Quantum bond vibrations in an acyclic C₁₄H₁₆⁺ skeleton

In a Su–Schrieffer–Heeger model without Coulomb terms, 13 π electrons in all, each of spin ½, move on 14 carbon atoms, bonded along 1–2–3–4–5–6–7–8–9–10–11–12–13, 7–14. The one-electron matrix h has −t on each of the 13 bonds, and each t is the coordinate of its own untruncated oscillator, with the potential (t − 1)²/κ and the quantum ω. In units of an unstrained bond's hopping, κ = 1 and ω = 0.1. Enclose the ground energy E, counted from the free oscillators' zero-point energy.

Bounds are rounded outwards (lower ones down, upper ones up), and both terms of a bond's energy are rounded so as to lower it. The tables' gaps come from the printed numbers.

At t = 1, det(x + h) = (x − 1)(x + 1)(x³ + x² − 2x − 1)(x³ − x² − 2x + 1)(x⁶ − 7x⁴ + 12x² − 1). The occupied Hückel levels are −2.049, −1.802, −1.647, −1.247, −1.000, −0.445, −0.296, the last singly, which before rounding give −16.677. A Lewis structure that doubles 1–2, 3–4, 5–6, 7–14, 8–9, 10–11, at t = 2, gives E ≤ −6·3 = −18.

At any geometry the electrons' energy is at least −tr|X| − μ, with X = h − μ, and tr|X| ≤ tr(A + XA⁻¹X)/2 for every matrix A > 0. That is quadratic in the t's, so H lies above a set of softened harmonic oscillators. For μ = 0 and a diagonal A, each atom adds −A/2. A bond gains −ct², with c the mean of 1/A on its two atoms, and its ground energy is −c/(1 − κc) + (ω/2)(√(1 − κc) − 1).
A = 2.4, as in McClelland's bound, gives E ≥ −14·1.2 − 13(0.7143 + 0.0119) = −26.2406. Better, take A = 1.9 on the three atoms with one bond, 2.4 on the ten atoms with two bonds and 2.9 on the one atom with three bonds:
two bonds of type 1–2: c = 215/456, 1 − κc = 241/456, energy −0.8922 − 0.0137
one bond of type 1–3: c = 240/551, 1 − κc = 311/551, energy −0.7718 − 0.0125
eight bonds of type 2–2: c = 5/12, 1 − κc = 7/12, energy −0.7143 − 0.0119
two bonds of type 2–3: c = 265/696, 1 − κc = 431/696, energy −0.6149 − 0.0107
So E ≥ −(3·1.9 + 10·2.4 + 1·2.9)/2 − 2·0.9059 − 1·0.7843 − 8·0.7262 − 2·0.6256 = −25.9569.

From above, relaxing the bonds to t = 1 + κp, with p the bond order, moves the levels to −3.26, −2.95, −2.68, −2.12, −1.72, −0.96, −0.69, at an elastic cost of 5.738. From the unrounded levels, that determinant gives E ≤ −22.317, and mixing in states with one phonon and one electron–hole pair gives E ≤ −22.376 (40 ms). The tables give upper minus lower bound relative to the upper bound's gain over Hückel, here 5.699. The choice A = |X|, with μ at the Fermi level, makes the inequality exact at one geometry, but here μ lies on the half-filled level, so |X| is singular. The first two rows are worked above, and the last bound is a separate certificate with a full matrix A.
A | E ≥ | gap
a number | −26.2406 | 68%
by number of bonds | −25.9569 | 63%
optimized (50 ms) | −22.885 | 8.9%

The optimized A leaves frequencies of 0.15, 0.20, 0.25, 0.35, 0.37, 0.49, 0.52, 0.59, 0.70, 0.72, 0.75, 0.76, 0.78 times ω. Against the determinant it loses 0.568, 44% of that in the potential's minimum and 56% in zero-point energy, while the phonon admixture gains 0.059. Uncertified:
bonds | relaxed t | mean t in the lower bound
1–2, 12–13 | 1.90 | 1.88
2–3, 11–12 | 1.41 | 1.42
3–4, 10–11 | 1.78 | 1.75
4–5, 9–10 | 1.48 | 1.48
5–6, 8–9 | 1.77 | 1.76
6–7, 7–8 | 1.43 | 1.41
7–14 | 1.73 | 1.76

one change | range of relaxed t | E ≥, optimized A | E ≤ | gap
ω = 0.03 | as above | −22.654 | −22.336 | 5.6%
ω = 0.3 | as above | −23.455 | −22.471 | 17%
ω = 0.5 | as above | −23.949 | −22.548 | 24%
ω = 1 | as above | −25.047 | −22.702 | 39%
κ = 0.1 | 1.05 to 1.08 | −17.334 | −17.241 | 16%
κ = 0.2 | 1.09 to 1.17 | −17.955 | −17.806 | 13%
κ = 0.3 | 1.14 to 1.26 | −18.571 | −18.372 | 12%
κ = 1.2 | 1.44 to 2.11 | −24.137 | −23.532 | 8.8%
κ = 1.5 | 1.48 to 2.42 | −26.038 | −25.282 | 8.8%